Lower bounds from smaller clusters, for d d p̄ p̄

Four point charges move in continuous three-dimensional space, with H = Σ pᵢ²/2mᵢ + Σᵢ<ⱼ qᵢqⱼ/rᵢⱼ and ħ = 1. Particles 1 to 4 are d, d, p̄, p̄, with charges +1, +1, −1, −1 and masses 17.75, 17.75, 8.88, 8.88 in muon masses, so that energies are in muonic hartree. Only Coulomb forces act, and nothing decays. E is the bottom of the spectrum, at zero total momentum, with identical particles symmetric in space. Labels such as 13 name groups of particles. Bound E by splitting H.

Bounds are rounded outwards (lower ones down, upper ones up), with the hydrogen molecules' inverse masses rounded down. Gaps, and percentages of them, come from the printed numbers.

If H is split into pieces, E is at least the sum of their ground energies. An attraction −g/r with kinetic energy νk²/2, where the momentum k is conjugate to the separation, has the ground energy −g²/(2ν). An isolated pair has ν = 1/mᵢ + 1/mⱼ:
attracting pairs | g | ν | energy alone
13, 14, 23, 24 | 1 | 1/17.75 + 1/8.88 | −2.959

Drop the repulsions (12, 34) and divide each particle's kinetic energy equally among its attractions. Rounded down, the pairs get ν₁₃ = ν₁₄ = ν₂₃ = ν₂₄ = 0.08447, so E ≥ −½[4 × 1/0.08447] ≥ −23.678. Tuning the shares was found to gain under 1%.

At zero total momentum p₁ can be eliminated, and any combination Σcₙpₙ with cⱼ − cᵢ = 1 (and c₁ = 0) is conjugate to the separation of i and j. A semidefinite program picks
k₁₃ = 0.482p₂ + p₃ + 0.318p₄, ν₁₃ = 0.1208
k₁₄ = 0.482p₂ + 0.318p₃ + p₄, ν₁₄ = 0.1208
k₂₃ = −0.482p₂ + 0.518p₃ − 0.165p₄, ν₂₃ = 0.1208
k₂₄ = −0.482p₂ − 0.165p₃ + 0.518p₄, ν₂₄ = 0.1208
To three decimals, Σνk² is 0.112p₂² + 0.169p₃² + 0.169p₄² + 0.112p₂·p₃ + 0.112p₂·p₄ + 0.112p₃·p₄, and twice the kinetic energy is 0.113p₂² + 0.169p₃² + 0.169p₄² + 0.113p₂·p₃ + 0.113p₂·p₄ + 0.113p₃·p₄. Unrounded, the latter minus the former is positive semidefinite. So E ≥ −½[4 × 1/0.1208] ≥ −16.557.

A triple can also keep part of a repulsion. Each takes a positive part of the kinetic form, which fixes its three ν (rounded here, with their shares of the isolated values; the rest of each is spent in triples that lack that pair). Its energy is at least inf (hφ)/φ for its Hamiltonian h and any φ > 0 (Barta). Here log φ is a polynomial of 255 terms in compactified distances, and Bernstein expansions verify the infimum. With optimized shares:
134 (and likewise 234): potential −0.45/r₁₃ − 0.45/r₁₄ + 0.5/r₃₄, with ν₁₃ = 0.06704 (40%), ν₁₄ = 0.06704 (40%), ν₃₄ = 0.01124 (5.0%). Its pair 13 alone would have −1.510, and the triple is above −1.5549.
123 (and likewise 124): potential −0.55/r₁₃ − 0.55/r₂₃ + 0.5/r₁₂, with ν₁₃ = 0.09626 (57%), ν₂₃ = 0.09626 (57%), ν₁₂ = 0.00699 (6.2%). Its pair 13 alone would have −1.571, and the triple is above −1.9164.
So E ≥ −2 × 1.5549 − 2 × 1.9164 ≥ −6.943.

Alternatively, keep all six forces. At each distance R of its nuclei, a hydrogen molecule's electrons lie above the clamped curve W(R), which includes 1/R and is bounded below separately. Let −ε(s) be the resulting lower bound on the nuclear motion sk²/2 + W, so that ε(0) = 1.1746. Let 3 and 4 play the molecule's electrons, with an inverse mass of at least a = 0.1126, and keep only the relative motion of 1 and 2, whose inverse masses, rounded down, add up to ν = 0.11266. Scaling gives s = ν/a ≥ 1, and E ≥ −ε/a = −1.0118/0.1126 ≥ −8.986. Better, give a share θ of the whole potential to this molecule, with a = 0.1109, and the rest to a second, of opposite charges, in which 1 and 2 play the electrons, with inverse mass b = 0.05295. What is left lets the nuclei vibrate with s = (0.11266 − 2b)/a ≥ 0.06 and (0.2252 − 2a)/b ≥ 0.064. So E ≥ −1.1066θ²/a − 1.1045(1 − θ)²/b, whose maximum, near θ = 0.676, is at least −6.750. The value ε = 1.0118 isn't set by the well, but is all that is proved about W beyond R = 170.

From above, 200 correlated Gaussians give E ≤ −6.138, in ball arithmetic. Relative to that energy:
pieces | E ≥ | gap | seconds
pairs, equal shares | −23.678 | 286% | –
pairs, mixed momenta | −16.557 | 170% | 0.02
triples | −6.943 | 13% | 38
one hydrogen molecule | −8.986 | 46% | –
two hydrogen molecules | −6.750 | 10% | –
Thus −6.750 ≤ E ≤ −6.138, from the row for two hydrogen molecules. Triples close 92% of the gap that pairs leave.

The rest is uncertified. The triples' own trial energies add up to −6.914, so up to about 3.6% of their gap comes from bounding them, and the rest from the splitting. With the repulsions dropped, the best triples would give about −16.0. In the Gaussian state the repulsion is 2.75 (12) and 2.65 (34), or 52% of the pairs' gap of 10.419. Each triple's mean in that state exceeds its bound. The last column is the loss, relative to |E|, of the best splitting without that triple and its copies.
triple | mean | excess, over all copies | loss without it
134 (×2) | −1.3303 | 0.4492 | 55%
123 (×2) | −1.7390 | 0.3548 | 69%

The relaxations' optimal ⟨1/r⟩, beside the Gaussian state's:
pairs | coupling | pairs' optimum | triples' optimum | Gaussians
12 | +1 | dropped | 2.7 | 2.75
13, 14, 23, 24 | −1 | 8.28 | 4.7 | 4.42
34 | +1 | dropped | 2.3 | 2.65